Free energy of the spin-½ XYZ model on the bow-tie lattice with two types of bond at T = 12

The infinite bow-tie lattice has sites A and B in each cell (x,y). With a bare letter meaning cell 0, the bonds of type 1 are the translates of A–A(1,0), A–B and A–B(−1,0); those of type 2 are the translates of A–B(0,−1) and A–B(−1,−1). Each site has Pauli matrices X, Y, Z, and H is the sum of −XᵢXⱼ + 2 YᵢYⱼ − 3 ZᵢZⱼ over bonds of type 1 and −(1/2) XᵢXⱼ + YᵢYⱼ − (3/2) ZᵢZⱼ over bonds of type 2. Bound f = −T ln tr e^(−H/T) per site.

Bounds are rounded outwards (lower ones down, upper ones up). Gaps and their scale Δ come from the printed numbers, and Δ is rounded up.

Cover the lattice with copies of a tile of N sites. The product of their Gibbs states gives Nf ≤ −T ln tr e^(−H_tile/T) + ⟨cut bonds⟩ (Gibbs–Bogoliubov).

The tile 1 = A, 2 = B has these levels.
even number of ↓: on ↑↑, ↓↓, [−3, −3; −3, −3] gives −6, 0
odd number of ↓: on ↑↓, ↓↑, [3, 1; 1, 3] gives 2, 4
The trace is e^(1/2) + 1 + e^(−1/6) + e^(−1/3) ≈ 4.21173, and the cut bonds average zero, so f ≤ −8.6272.

The tile 1 = A, 2 = B, 3 = A(1,0), 4 = B(1,0), repeated by (2,0) and (0,1), has these levels.
even number of ↓: −14.993, −12.957, −0.257, 1.325, 4, 6, 7.214, 9.668
odd number of ↓: −8.752, −8.331, −4, −0.133, 2, 3.467, 6.884, 8.864
With them unrounded, the trace is e^(1.25) + e^(1.08) + e^(0.73) + e^(0.69) + e^(1/3) + … ≈ 19.787, so f ≤ −8.9550.

These are the bounds from the tiles found to keep the most squared coupling, with times that leave out that search.
N | bonds kept | f ≤ | time
2 | 1 of 5 | −8.6272 | <0.01 s
4 | 4 of 10 | −8.9550 | <0.01 s
6 | 7 of 15 | −9.0607 | <0.01 s
8 | 10 of 20 | −9.1136 | 0.02 s
10 | 13 of 25 | −9.1453 | 0.3 s

Now order the sites by y, then x, then letter. Give each a shield, a few earlier sites, and let h be its bonds to earlier sites. By strong subadditivity, f is at least the mean over sites of ⟨h⟩ − T[S(site and shield) − S(shield)]. Each term alone is at least −T ln λmax(R), where R is e^(−h/T) traced over the site.
A has the earlier neighbours B(−1,0), A(−1,0), B(0,−1), B(−1,−1), and R spans 2.000 to 2.734. Its shield then grows by B(1,−1).
B has the earlier neighbour A, and R = 2.106. Its shield then grows by B(1,−1), B(0,−1), B(−1,0), B(2,−1).
So −6 ln(2.734 × 2.106) gives f ≥ −10.51. The Markov entropy decomposition instead minimizes that mean over density matrices that agree wherever their images under H's symmetries overlap, with shields grown to k sites. Its gap to the best tiling's f ≤ −9.1453 is given relative to Δ = 1.19, the most that the best lower bound lets f lie below −T ln 2.
k | unknown averages | f ≥ | gap/Δ | time
1 | 120 | −9.8360 | 58% | 0.4 s
2 | 120 | −9.7434 | 50% | 0.3 s
3 | 120 | −9.6387 | 41% | 0.2 s
4 | 207 | −9.5712 | 36% | 0.3 s
5 | 897 | −9.5045 | 30% | 7 s

These are some uncertified averages in the density matrices that attain those bounds.
average | k = 1 | k = 2 | k = 5
⟨XX⟩ on A, A(1,0) | 0.122 | 0.098 | 0.117
⟨YY⟩ on A, A(1,0) | −0.133 | −0.115 | −0.133
⟨ZZ⟩ on A, A(1,0) | 0.377 | 0.416 | 0.365
⟨XX⟩ on A, B | 0.108 | 0.096 | 0.115
⟨YY⟩ on A, B | −0.137 | −0.119 | −0.142
⟨ZZ⟩ on A, B | 0.403 | 0.377 | 0.326
⟨XX⟩ on A, B(0,−1) | 0.060 | 0.052 | 0.047
⟨YY⟩ on A, B(0,−1) | −0.092 | −0.081 | −0.064
⟨ZZ⟩ on A, B(0,−1) | 0.429 | 0.392 | 0.225

With translations as the only lattice symmetry, k = 4 gives −9.6075. For comparison, the high-temperature series −T ln 2 − (49/4)T⁻¹ − (89/4)T⁻² + (6139/96)T⁻³ is no bound. It is set beside the bounds on f here.
T | k = 4 ≥ | tiles ≤ | series
48 | −33.554 | −33.467 | −33.535
24 | −17.223 | −17.037 | −17.180
12 | −9.572 | −9.145 | −9.456
6 | −6.810 | −5.771 | −6.523
3 | −6.493 | −4.718 | −6.267